Bounds on ground-state correlations in the Hubbard model on the two-leg ladder at n = 1

Spin-½ electrons move on an infinite one-dimensional lattice with sites A and B in each cell. Each cell's bonds, with the far end's cell offset in brackets, are of two types:
  α (legs): A–A(1), B–B(1), with t = 1
  β (rungs): A–B, with t = 1.5
Each site has three bonds.

  H = −Σ_bonds t T_ij + Σ_sites (U/2) q_i²,

with T_ij = Σ_σ (c†_iσ c_jσ + h.c.) and q_i = n_i − 1. Here U = 16. There is n = 1 electron per site, and e is the ground-state energy per site. What can be proved about ⟨q(A0)²⟩ and ⟨S(A0)·S(B0)⟩, with S_i the spin at i, and about other local means, in any ground state averaged over the translations and point symmetries of H? Sites are named by position, so B1 is site B of cell 1.

Bounds and proved ranges are rounded outwards (lower ends down, upper ends up). Percentages and ratios come from the printed numbers.

Averaging also over spin rotations and the particle–hole symmetry changes none of the means bounded here. The state's expectation values (moments) have the given density, and obey four more kinds of constraint. Minimizing and maximizing a mean over all symmetric moments that do so is a semidefinite program, whose dual certifies the range.

Positivity: ⟨O†O⟩ ≥ 0 for every O on one bond, and for all linear combinations of the following. Operators are taken from windows: those of radius 0 to 6, counted in bonds, around the site A0 hold 1, 4, 8, 12, 16, 20 and 24 sites. The largest supplies c_i; b_i. That of radius 2 supplies S_i; {n_i, n_i²}; c_i c_i; c†_i c_j; c_i c_j; q_i c_j; S_i c_j; c†_i c_j c_j; S_i S_j; S_i c_l; q_i c_l. Here a pair i, j is a bond; l is two bonds from i; b_iσ = (2n_i,−σ − 1)c_iσ. Adjoints and all spin components are included. Positivity is also imposed for all O on the sites A0 B0 A1 B1. These involve 822 moments and give e ≥ −0.3577.

Energy: a ground state lies below every trial state. Uncorrelated sites, filled at random so as to minimize just the on-site terms, have energy 0. A Hartree–Fock state in a doubled cell (local spins up to 0.48, hardly any net spin) gives e ≤ −0.2608. Matrix-product states of bond dimension 16 and 40 give e ≤ −0.3430 and −0.3456. So the moments' energy is held below −0.3456.

Stationarity: ⟨[H, O]⟩ = 0 for every number-conserving O. A search among O of low degree gave 19 independent equations with no new moments, raising the bound to −0.3575. Examples follow. We write P_ij = c†_i↑ c†_i↓ c_j↓ c_j↑ + h.c., X_ij = Σ_σ (c†_iσ c_jσ + h.c.)(n_i,−σ − ½), Y_ij = Σ_σ (c†_iσ c_jσ + h.c.)(n_i,−σ − n_j,−σ)², S_ij = ½ c†_i σ c_j + h.c. (σ being the Pauli matrices) and R_kij = c†_k↑ c†_k↓ (c_i↓ c_j↑ + c_j↓ c_i↑) + h.c.
O = Σ_σ (n_i,−σ − ½) c†_iσ c_jσ − h.c., with i = B0, j = A0, gives after merging equivalent terms
  −1.5 + 3⟨q(A0)²⟩ − 1.5⟨q(A0) q(B0)⟩ + 6⟨S(A0)·S(B0)⟩ + 3⟨P(A0,B0)⟩ + 8⟨Y(A0,B0)⟩ + 2⟨X(A0,B1)⟩ − ⟨q(B0) T(A0,B1)⟩ + 4⟨S(B0)·S(A0,B1)⟩ + 2⟨R(B0,A0,B1)⟩ = 0.
From the best trial state's unrounded means these terms are about −1.50000, 0.11511, 0.03971, −3.73428, 0.07941, 4.82840, 0.04698, 0.02414, 0.05224 and 0.04828, with sum −0.00001. Without stationarity, the moments found at the lowest and highest ⟨q(A0)²⟩ make it −0.98 and 0.93.
O = Σ_σ (n_i,−σ − ½) c†_iσ c_jσ − h.c., with i = A2, j = A1, gives after merging equivalent terms
  −1 + 2⟨q(A1)²⟩ − ⟨q(A1) q(A2)⟩ + 4⟨S(A1)·S(A2)⟩ + 2⟨P(A1,A2)⟩ + 8⟨Y(A1,A2)⟩ + 1.5⟨X(A1,B2)⟩ + ⟨X(A0,A2)⟩ − 0.75⟨q(A2) T(A1,B2)⟩ + 3⟨S(A2)·S(A1,B2)⟩ + 1.5⟨R(A2,A1,B2)⟩ − 0.5⟨q(A2) T(A1,A3)⟩ + 2⟨S(A2)·S(A1,A3)⟩ + ⟨R(A2,A1,A3)⟩ = 0.
From the best trial state's unrounded means these terms are about −1.000, 0.077, 0.006, −0.776, 0.011, 1.561, 0.035, 0.004, 0.018, 0.039, 0.036, 0.004, −0.024 and 0.009, which cancel to three decimals. Without stationarity, the moments found at the lowest and highest ⟨q(A0)²⟩ make it −0.40 and 0.38.

Stability: the state is a ground state of H − μN for some chemical potential μ, so ⟨O†[H − μN, O]⟩ ≥ 0. This is imposed for linear combinations of one-site operators from the window of radius 2. Particle–hole symmetry allows μ = 0, so they may add or remove particles. For Hermitian O it is the sum rule ⟨[O, [H, O]]⟩ ≥ 0:
  O = q(A0) gives 1.5⟨T(A0,B0)⟩ + 2⟨T(A0,A1)⟩ ≥ 0.

The table has the proved ranges as constraints are added, and then as some are weakened again.
constraints | ⟨q(A0)²⟩ | ⟨S(A0)·S(B0)⟩ | seconds
single bonds and energy | 0.0027 to 0.3820 | −0.748 to 0.247 | <0.1
positivity and energy | 0.0273 to 0.0562 | −0.696 to −0.391 | 6
+ stationarity | 0.0375 to 0.0450 | −0.694 to −0.395 | 6
+ stability | 0.0375 to 0.0450 | −0.694 to −0.395 | 7
all four, with the mean-field ceiling −0.2608 | 0.0266 to 0.0634 | −0.720 to 0.010 | 6
no energy ceiling | 0.0000 to 0.0764 | −0.720 to 0.250 | 6
no energy ceiling and no stability | 0.0000 to 1.0000 | −0.720 to 0.250 | 4
For ⟨q(A0)²⟩, stationarity narrows the range by 74%. With no ceiling it is 10 times as wide, and there stability cuts 92% of the range. For ⟨S(A0)·S(B0)⟩, stationarity narrows the range by 2.0%. With no ceiling it is 3.2 times as wide.

With all constraints, the proved ranges are these, beside uncertified values.
mean | bonds apart | proved range | best trial state | mean field
⟨q(A0)²⟩ | 0 | 0.0375 to 0.0450 | 0.0384 | 0.0314
⟨T(A0,B0)⟩ | 1 | 0.462 to 0.660 | 0.605 | 0.364
⟨T(A0,A1)⟩ | 1 | 0.161 to 0.325 | 0.199 | 0.240
⟨T(A0,B2)⟩ | 3 | −0.114 to 0.030 | −0.012 | −0.008
⟨S(A0)·S(B0)⟩ | 1 | −0.694 to −0.395 | −0.622 | −0.247
⟨S(A0)·S(A1)⟩ | 1 | −0.366 to −0.083 | −0.194 | −0.240
⟨S(A0)·S(B1)⟩ | 2 | 0.065 to 0.222 | 0.147 | 0.234
⟨S(A0)·S(A2)⟩ | 2 | −0.104 to 0.217 | 0.060 | 0.234
⟨q(A0) q(A1)⟩ | 1 | −0.0110 to −0.0033 | −0.0056 | −0.0072
⟨q(A0) q(B0)⟩ | 1 | −0.030 to −0.019 | −0.026 | −0.017
⟨q(A0) q(A2)⟩ | 2 | −0.008 to 0.008 | −0.00007 | −0.00002
⟨q(A0) q(B1)⟩ | 2 | −0.0039 to 0.0029 | −0.0003 | −0.0003
⟨q(A0) q(B2)⟩ | 3 | −0.008 to 0.008 | −0.00002 | −0.00001
⟨P(A0,B0)⟩ | 1 | 0.019 to 0.031 | 0.026 | 0.017
⟨P(A0,A1)⟩ | 1 | 0.0026 to 0.0116 | 0.0056 | 0.0072
⟨P(A0,A2)⟩ | 2 | −0.009 to 0.009 | −0.00007 | −0.00002

The sign of the spin correlation is antiferromagnetic for ⟨S(A0)·S(B0)⟩ and ⟨S(A0)·S(A1)⟩, and ferromagnetic for ⟨S(A0)·S(B1)⟩, and left open for ⟨S(A0)·S(A2)⟩. The ranges prove, for instance, ⟨T(A0,B0)⟩ > ⟨T(A0,A1)⟩, ⟨S(A0)·S(A1)⟩ > ⟨S(A0)·S(B0)⟩, ⟨q(A0) q(A1)⟩ > ⟨q(A0) q(B0)⟩ and ⟨P(A0,B0)⟩ > ⟨P(A0,A1)⟩. They exclude the mean-field value of 7 of these means. The energy itself is known to 3.4% of the 0.3456 gained over the uncorrelated sites: −0.3575 ≤ e ≤ −0.3456.